Sum-rule bounds on the polarizability of HOGa

HOGa is linear, in the order H–O–Ga along z. It has O–H = 0.96 Å and O–Ga = 1.78 Å. Ĥ is the Coulomb Hamiltonian of 8 electrons (32 more are frozen) in 8 orbitals: 9σ² 4π⁴ 10σ² of Hartree–Fock (RHF) in aug-cc-pVDZ, and the 4 virtual combinations spanning their coupled response to an electric field along z. Its rounded integrals define a finite-basis problem, not the continuum one. Energies are in Eh, with totals counted from E(RHF) = −1998.708 Eh. The Fock levels are 9σ −0.687 (60% on O), 4π −0.471 (93% on O), 10σ −0.347 (92% on Ga), v₁ 0.129, v₂ 0.213 and v₃ 0.316. Percentages are uncertified weights of orbitals on atoms and, below, of vectors in excitations i → a of the RHF determinant (only the largest are listed).

ψ is the lowest of 492 ¹A₁ states (in C₂v). An excited state n, at ω above it, has strength s = |⟨n|Z|ψ⟩|², where Z sums the electrons' coordinates. Bound α_zz = 2Σs/ω in atomic units, from the sums m_k = Σsωᵏ, which are expectation values in ψ, and a sharp floor under ω. Bounds are rounded outwards. Widths are taken from the printed bounds; other table entries, intermediate steps and diagnostics use unrounded values.

Z takes ψ into 491 excited ¹A₁ states, as 52% 10σ → v₁, 26% 4π → v₂ and 12% 9σ → v₃. The lowest (97% 10σ → v₁) has ω ≥ Δ = 0.287. Both ψ and Δ come from an untimed diagonalization, and are then verified. The sums are m₀ = 7.91192, m₁ = 3.19434, m₂ = 1.51602 and m₃ = 0.889658. Putting every ω at Δ gives Unsöld's α_zz ≤ 2m₀/Δ = 15.824/0.287 ≈ 55.2. The mean is a₁ = m₁/m₀ = 0.40374, so by convexity α_zz ≥ 15.824/0.40374 ≈ 39.1. With the variance b₁² = m₂/m₀ − a₁² ≈ 0.02861, the worst case is a 2×2 matrix with elements a₁, b₁ and a* that has one level at Δ. That needs a* = 0.287 + 0.02861/(0.40374 − 0.287) ≈ 0.5321, so α_zz ≤ 15.824/(0.40374 − 0.02861/0.5321) ≈ 45.3. From m₃ the true element is a₂ ≈ 0.8226, and 15.824/(0.40374 − 0.02861/0.8226) ≈ 42.8 is a lower bound again. In general the sums through m_2k fix k Lanczos steps, and α_zz = 2m₀/(a₁ − b₁²/(a₂ − b₂²/…)). As the derivatives of 1/ω alternate in sign, this is too low when cut off after a_k (Gauss), and too high when closed by the a* that puts a pole at Δ (Radau):
k | a_k | b_k | a* | α_zz ≥ | ≤ | width/middle
1 | 0.4037 | 0.1691 | 0.5321 | 39.1 | 45.3 | 15%
2 | 0.8226 | 0.4634 | 1.026 | 42.8 | 44.4 | 3.7%
3 | 1.389 | 0.5716 | 1.189 | 43.84 | 44.17 | 0.75%
4 | 1.970 | 1.024 | 1.629 | 44.01 | 44.12 | 0.25%
5 | 2.654 | 1.292 | 1.916 | 44.066 | 44.106 | 0.091%
6 | 2.873 | 1.511 | 2.672 | 44.087 | 44.103 | 0.036%
7 | 4.154 | 1.833 | 2.556 | 44.0952 | 44.1011 | 0.013%

The 7 steps take 2 ms. At k = 2, Gauss puts the rounded strengths 7.034 at 0.344 and 0.878 at 0.882, and Radau 4.756 at 0.287, 3.066 at 0.555 and 0.090 at 1.410. The uncertified spectrum's main lines are 4.36 at 0.288 (97% 10σ → v₁), 0.706 at 0.413 (54% 4π → v₂) and 1.14 at 0.460 (49% 10σ → v₃). Radau's pole at Δ gives 75% of its bound, and the real level 69% of α_zz. The upper side has 15% of the unrounded slack. The oscillator strengths sum to 2m₁ = 6.39, against 8 active electrons.

For comparison, coupled Hartree–Fock with all electrons and all of aug-cc-pVDZ gives α_zz = 42.7 (uncertified). At a frequency ν < 0.287, 2/ω becomes 1/(ω − ν) + 1/(ω + ν). At k = 7, the ν² coefficient of α_zz lies in [423.9, 425.1], and α_zz(ν) in:
ν | k = 1 | k = 2 | k = 7
0.086 | [41.0, 49.1] | [45.6, 47.9] | [47.510, 47.528]
0.17 | [47.6, 66.0] | [56.1, 63.4] | [62.22, 62.37]
0.26 | [66.9, 217.7] | [97.5, 199.2] | [177, 188]

Changing O–Ga from 1.78 Å, with new orbitals:
O–Ga | Δ | m₀ | a₁ | b₁ | α_zz at k = 1 | at k = 7
1.50 Å | 0.261 | 7.453 | 0.4251 | 0.207 | [35.0, 43.5] | [42.4400, 42.4433]
2.10 Å | 0.300 | 8.364 | 0.3711 | 0.142 | [45.0, 49.7] | [48.6835, 48.6893]
2.40 Å | 0.244 | 8.523 | 0.3397 | 0.128 | [50.1, 56.8] | [53.7649, 53.7743]
2.80 Å | 0.171 | 8.349 | 0.3073 | 0.124 | [54.3, 66.0] | [60.428, 60.487]

So α_zz rises at each step from 1.50 Å to 2.80 Å.